The C5–C6 π bond order in silabenzene from energy bounds alone

Silabenzene, C₅H₆Si, is the planar ring SiH–CH–CH–CH–CH–CH, numbered 1 to 6 in that order. The ring atoms lie on a circle in the yz plane, with z pointing from its centre to Si1 and numbers increasing from +z towards +y, and outside bonds are radial. Its bonds, and their symmetric copies, are Si1–C2 = 1.77, C2–C3 = 1.40, C3–C4 = 1.40, Si–H = 1.48 and C–H = 1.09 Å. Ĥ is the Coulomb Hamiltonian of 6 π electrons (44 more are frozen) in 6 orbitals: π₁² π₂² π₃² of Hartree–Fock (RHF) in cc-pVDZ, and the 3 virtual π combinations closest to the STO-3G space. Its rounded integrals define a finite-basis problem, not the continuum one. Energies are in mEh, with totals counted from E(RHF) = −481.729 Eh. The Fock levels are π₁ −470 (25% on C4), π₂ −344 (28% each on C2 and C6), π₃ −280 (33% on Si1), π₄ 207 (52% on Si1), π₅ 238 (28% each on C3 and C5) and π₆ 434 (25% on C4). Percentages are uncertified weights of orbitals on atoms and, below, of vectors in excitations i → a of the RHF determinant (only the largest are listed).

ψ is the lowest of 95 ¹A₁ states (in C₂v), and A is the C5–C6 π bond order, ½(u†v + v†u) summed over spin, for their atomic p_x orbitals u and v, averaged over its C₂v images. Operators are projected on these states. Atomic orbitals are the valence STO-3G functions, projected on the active orbitals and Löwdin-orthogonalized. Enclose ⟨A⟩ in ψ from the concavity of the lowest energy of Ĥ + λA, using a sharp floor under the second level and these trial states, found anew at each λ in fixed orbitals: configuration interaction truncated by excitation rank. Bounds are rounded outwards. Widths are taken from the printed bounds; other table entries, intermediate steps and diagnostics use unrounded values.

As exceptions, the worked example's bounds on ⟨A⟩, its δ, each λ* and ratios quoted in the text come from the printed numbers. The Ritz bound U is rounded up, and Temple's L down.

Shell by shell, RHF gives 2×0.1658 (π₁) + 2×0.2484 (π₂) − 2×0.0679 (π₃) ≈ 0.693. A's spectrum lies between A₋ = −1 and A₊ = 1. With ψ as a trial state, the lowest ¹A₁ level of Ĥ + λ(A − 0.69) obeys E₀(λ) ≤ E₀(0) + λ(⟨A⟩ − 0.69). So ⟨A⟩ is enclosed by a Ritz bound U ≥ E₀(0) and Temple's L = E − σ²/(β − E) ≤ E₀(±λ), where E and σ are a trial state's mean energy and spread. β is the second level (at λ = 0, 82% π₃ → π₄) rounded down, and is proved by an untimed Cholesky factorization after lifting the lowest state. λ is in mEh.

CISDT (64 functions) has U = −55.5. At λ = 200, L = −68.71 − 67.304²/(229 + 68.71) ≈ −84.0, so ⟨A⟩ ≥ 0.69 + (−84.0 + 55.5)/200 ≈ 0.54. At λ = −200, L = −55.91 − 54.948²/(241 + 55.91) ≈ −66.1, so ⟨A⟩ ≤ 0.69 + (−55.5 + 66.1)/200 ≈ 0.75.
λ | E | σ | β | L | ⟨A⟩
−1000 | −151.0 | 62.0 | 104 | −166.1 | ≤ 0.81
−500 | −76.8 | 54.7 | 197 | −87.8 | ≤ 0.76
−200 | −55.9 | 54.9 | 241 | −66.1 | ≤ 0.75
−100 | −54.2 | 56.4 | 253 | −64.6 | ≤ 0.79
−50 | −54.5 | 57.4 | 258 | −65.1 | ≤ 0.89
0 | −55.5 | 58.7 | 263 | −66.4 | –
50 | −57.5 | 60.3 | 266 | −68.7 | ≥ 0.42
100 | −60.2 | 62.2 | 266 | −72.2 | ≥ 0.52
200 | −68.7 | 67.3 | 229 | −84.0 | ≥ 0.54
500 | −127.0 | 103 | 30 | −194.6 | ≥ 0.41
1000 | −538.5 | 206 | −315 | −729.1 | ≥ 0.01

Summed over excited states, the uncertified curvature −E₀″(0) is χ = 2×0.192²/346 (31% π₁ → π₄) + 2×0.0731²/511 (35% π₃² → π₄²) + 2×0.0826²/746 (25% π₂ π₃ → π₄ π₅) + 2×0.0906²/789 (36% π₁ π₂ → π₄ π₅) + … ≈ 0.000352. If the uncertainty δ = U − L(0) = 10.9 and χ stayed constant, ±λ would give a width of 2δ/λ + χλ, which is least, 0.18, at λ* = √(21.8/0.000352) ≈ 250. Of the actual 0.21, rounding aside, about 50% comes from the errors of L, 37% from curvature and the rest from the error of U.

For each trial space, trying round λ in a range set by λ*, the excitation gap and A's spread, and with the width in units of 0.0361, the distance from RHF's 0.6925 to the uncertified true 0.6564:
trial | dimension | ms each | δ | λ* | best λ tried | lower | upper | width
RHF | 1 | <0.1 | 160 | 950 | 200, −500 | −0.3 | A₊ | 36
CISD | 31 | 0.2 | 14 | 280 | ±200 | 0.52 | 0.76 | 6.6
CISDT | 64 | 0.4 | 11 | 250 | ±200 | 0.54 | 0.75 | 5.8
CISDTQ | 89 | 0.5 | 0.20 | 34 | ±50 | 0.643 | 0.669 | 0.72
CISDTQ5 | 94 | 0.5 | 0.17 | 31 | 20, −50 | 0.643 | 0.669 | 0.72

From CISDT to CISDTQ5, δ shrinks 65-fold and the width 8.1-fold. The RHF value, 0.6925, is first excluded by CISDTQ, and that proves that correlation in this space lowers ⟨A⟩ by 0.023 to 0.050. Of the uncertified shift, −0.0361, changes of occupation (chiefly π₁ −0.034, π₂ −0.070, π₃ −0.070, π₄ +0.069 and π₅ +0.073) supply −0.0372. The other 0.0011 is off-diagonal, A_pq times the density matrix, with its largest terms from π₂–π₅ (2×0.0284×0.0249 ≈ 0.0014), π₃–π₄ (2×0.0143×(−0.0331) ≈ −0.00095) and π₃–π₆ (2×0.121×(−0.00341) ≈ −0.00083).